Frustrating spins 1/2 on a gyroelongated square bipyramid

All 10 sites have spin s = 1/2. H = Σ J Sᵢ·Sⱼ over 24 bonds:
J = 1 on 1–2, 1–4, 1–5, 2–3, 2–6, 2–7, 2–9, 3–4, 3–8, 4–9, 5–6, 5–10, 7–8, 8–10
J = x on 1–6, 1–9, 3–7, 3–9, 4–5, 4–8, 5–8, 6–7, 6–10, 7–10
As x rises from 0, bound the first point x* at which the ground state's total spin changes.

Bounds are rounded outwards (lower ones down, upper ones up), and the intercepts and slopes of the states' lines are rounded up. Percentages come from the printed bounds.

Write H = A + xB. For x ≤ 0, Lieb–Mattis applies to the sublattices {1,3,6,7,9,10} and {2,4,5,8}, of spins 6×1/2 = 3 and 4×1/2 = 2, so S = 1. Let E be the lowest energy with S = 1, and F that of the other 5 sectors. Certified diagonalization (<0.1 s) gives, at x = 0:
S | multiplets | energy ≥ | slope ⟨B⟩ ≤
0 | 42 | −4.491 | 1.266
1 | 90 | −5.254 | 2.105
2 | 75 | −4.016 | 2.180
3 | 35 | −2.156 | 2.356
4 | 9 | 0.180 | 2.455
The one sector left out has energy ≥ 3.499.

Split B into solvable pieces, with S(…) summing spins:
  S₁·S(6,9) ≥ −(1/2)×(1 + 1) = −1; likewise S₃·S(7,9)
  0.5 S(4,5,8)² ≥ 0.5×(1/2)×(3/2) = 0.375
  0.5 S(6,7,10)² ≥ 0.5×(1/2)×(3/2) = 0.375
Subtract the squares' s(s+1) terms, 3×0.75 = 2.25. So B ≥ −2×1 + 0.375 + 0.375 − 2.25 = −3.5. By Weyl, F ≥ −4.491 − 3.5x while E's state at x = 0 gives E ≤ −5.253 + 2.105x, so x* ≥ 0.762/5.605 ≥ 0.135.

E and F are concave, so they lie above their chords and below their states' lines ⟨A⟩ + x⟨B⟩. The spin holds while one of E's lines is under F's chords, and has changed once one of F's lines is under E's chords. A coarse scan first finds the spin changed at x = 0.5, so start there.
x = 0.5: E ≥ −4.315 with line −5.06 + 1.493x, and F ≥ −4.353 (S = 0) with line −4.146 − 0.411x.
  −5.06 + 1.493x minus F's chord is −0.569 at 0 and 0.0395 at 0.5, so x* ≥ 0.5×0.569/0.6085 ≥ 0.467.
  −4.146 − 0.411x minus E's chord is 1.108 at 0 and −0.0365 at 0.5, so x* ≤ 0.5×1.108/1.1445 ≤ 0.485.
x = 0.48: E ≥ −4.345 with line −5.0863 + 1.5446x, and F ≥ −4.3446 (S = 0) with line −4.1676 − 0.3686x.
  [0, 0.48] is safe: at worst, at 0.48, −4.3448 < −4.3446.
  −5.0863 + 1.5446x minus F's chord is −0.000292 at 0.48 and 0.039 at 0.5, so x* ≥ 0.48 + 0.02×0.000292/0.039292 ≥ 0.4801.
  −4.1676 − 0.3686x minus E's chord is 0.000472 at 0.48 and −0.0369 at 0.5, so x* ≤ 0.48 + 0.02×0.000472/0.037372 ≤ 0.4803.

So 0.4801 ≤ x* ≤ 0.4803. The width is 0.042% of the lower end, and Weyl's bound reached 28% of that end. To first order in x, S = 0 would cross at (−4.491 + 5.254)/(2.105 − 1.266) ≈ 0.909. Classical spins start to cant near 0.365. Further diagonalization finds a ground state with S = 0 at x = 0.482, 0.5, 1, 1.5, 2, 3, 5 and 10.